Delsarte–Yudin bounds for 29 particles on the sphere S³ with the Yukawa repulsion exp(−2.5r)/r

N = 29 classical particles lie on the unit sphere in ℝ⁴, and r is the chord between two. The energy E sums exp(−2.5r)/r over all 406 pairs, and E₀ is its minimum.

Bounds are rounded outwards (lower ones down, upper ones up). Gaps come from the printed bounds, and shares of the gap are rounded so that they add up.

Write exp(−2.5r)/r as f(t), with t = x·y = 1 − r²/2. The zonal polynomials of S³ are P₁ = t, P₂ = (4t² − 1)/3, P₃ = 2t³ − t, P₄ = (16t⁴ − 12t² + 1)/5, P₅ = (16t⁵ − 16t³ + 3t)/3, P₆ = (64t⁶ − 80t⁴ + 24t² − 1)/7, … By the addition theorem, each structure factor S_k = 1 + (2/29) Σ_pairs P_k(t) is a sum of squares. For h = Σ c_k P_k,
E = 420.5 c₀ − 14.5 h(1) + Σ_pairs (f − h) + 14.5 Σ_(k≥1) c_k S_k,
so E₀ ≥ 420.5 c₀ − 14.5 h(1) if h ≤ f and c₁, c₂, … ≥ 0.

Where should h touch f? The uniform moments are ⟨t^j⟩ = 0, 1/4, 0, 1/8, 0, 5/64, … If S₁ to S_m vanished, a particle's 28 partners would have Σ t^j = 29⟨t^j⟩ − 1 = −1, 25/4, −1, 21/8, −1, 81/64, … up to j = m. Rule m, the Gauss or Radau quadrature for these sums, puts w partners at each root t of a polynomial. As f's derivatives are nonnegative, its Hermite interpolant there is an h ≤ f. Each has c_k ≥ 0, and proves E₀ ≥ 14.5 Σ w f. The last column is the rule's own 1 + Σ w P_(m+1)(t), which no real configuration can make negative. All entries are calculated from the unrounded t and w.
m | polynomial | t (w) | f(t) | lower bound | S_(m+1)
1 | 28t + 1 | −1/28 (28) | 0.01902 | 7.72 | −8.3
2 | (t + 1)(36t − 7) | −1 (5.4), 7/36 (22.6) | 0.003369, 0.03299 | 11.07 | −8.5
3 | 32t² + 4t − 7 | −0.534 (13.21), 0.409 (14.79) | 0.007154, 0.06078 | 14.40 | −3.6
4 | (t + 1)(42t² − 6t − 7) | −1 (1.77), −0.343 (14.45), 0.486 (11.78) | 0.003369, 0.01014, 0.07816 | 15.564 | −2.8
5 | 30t³ + 12t² − 11t − 2 | −0.765 (5.37), −0.164 (12.8), 0.530 (9.84) | 0.004853, 0.01444, 0.09128 | 16.076 | 0.28
At m = 6 the rule needs w = −0.41 at t = −1. Rule 5 has S₇ = 4.6, S₈ = 1.5, S₉ = −1.6, S₁₀ = 0.99, S₁₁ = 1.0.

For an explicit h of degree 5, round the nodes to −0.8, −0.8, −0.2, −0.2, 0.5, 0.5 (doubled where h is tangent). Calculated unrounded and shown to 5 decimals, f's divided differences are
order 0: 0.00459, 0.00459, 0.01342, 0.01342, 0.08208, 0.08208
order 1: 0.00732, 0.01472, 0.02726, 0.09809, 0.2873
order 2: 0.01233, 0.02089, 0.10119, 0.2703
order 3: 0.01426, 0.06177, 0.24159
order 4: 0.03655, 0.13832
order 5: 0.07829
h = 0.00459 + 0.00732(t + 0.8) + 0.01233(t + 0.8)² + 0.01426(t + 0.8)²(t + 0.2) + 0.03655(t + 0.8)²(t + 0.2)² + 0.07829(t + 0.8)²(t + 0.2)²(t − 0.5)
= 0.0201 + 0.04192t + 0.05962t² + 0.1124t³ + 0.15398t⁴ + 0.07829t⁵
= 0.05425 + 0.12258 P₁ + 0.13133 P₂ + 0.09535 P₃ + 0.04812 P₄ + 0.01468 P₅.
Here f − h = (t + 0.8)²(t + 0.2)²(t − 0.5)² f⁽⁶⁾(ξ)/720 ≥ 0, h(1) = 0.46631 and E₀ ≥ 16.05.

Rule 5 violates S₉ ≥ 0. Linear programs go further, with h ≤ f proved in interval arithmetic.
degree | k > 5 held at S_k ≈ 0 | nearest shells t (w) with w ≥ 0.01, uncertified | lower bound | next S_k ≤ −0.002 (k ≤ 20) | seconds
9 | 9 | −0.437 (4.49), −0.091 (10.05), 0.537 (9.47) | 16.127 | S₁₀ = −0.24 | 0.05
10 | 9, 10 | −0.397 (4.94), −0.08 (9.4), 0.537 (9.45) | 16.128 | – | 0.05

The best of 1000 numerical descents has, numerically, 16 kinds of site, with t from −0.875 to 0.628. Its verified energy gives 16.128 ≤ E₀ ≤ 16.260. Relative to the upper bound, the gap is 53% at degree 1, 32% at 2, 11% at 3, 4.3% at 4, 1.1% at 5, 0.82% at 9 and 0.81% at 10.

Of the remaining gap of 0.132, Σ (f − h) supplies 70.1% (all shares are uncertified, and from unrounded values). Here the trial's pairs are assigned to the relaxed optimum's nearest shell in t:
r | partners, relaxed | partners, trial | share of gap
0.963 | 9.45 | 9.66 | 53.8%
1.470 | 9.40 | 7.59 | 8.9%
1.672 | 4.94 | 6.69 | 1.8%
1.897 | 4.20 | 4.07 | 5.6%
The S_k supply 29.9%. Forbidding P_k at degree 10 adds the last column to the relative gap. A 0 means zero within the solvers' tolerance.
k | c_k | relaxed S_k | trial S_k | share of gap | loss
1 | 0.127 | 0 | 9.9×10⁻¹⁰ | under 0.1% | 84%
2 | 0.138 | 0 | 0.00041 | 0.6% | 46%
3 | 0.105 | 0 | 0.0051 | 6.0% | 26%
4 | 0.0549 | 0 | 0.0016 | 0.9% | 10%
5 | 0.0199 | 0 | 0.014 | 3.1% | 2.9%
6 | 0 | 0.70 | 1.2 | 0% | 0
7 | 0 | 3.8 | 3.2 | 0% | 0
8 | 0 | 1.4 | 0.86 | 0% | 0
9 | 0.00283 | 0 | 0.55 | 17.0% | 0.32%
10 | 0.000377 | 0 | 0.55 | 2.3% | 0.0040%

No slack term can exceed the gap, so a ground state has every r ≥ 0.57 (by interval bounds on the last f − h; the trial's least is 0.862) and S₁ ≤ 0.132/(14.5c₁) ≤ 0.072, or |Σx| ≤ 1.5.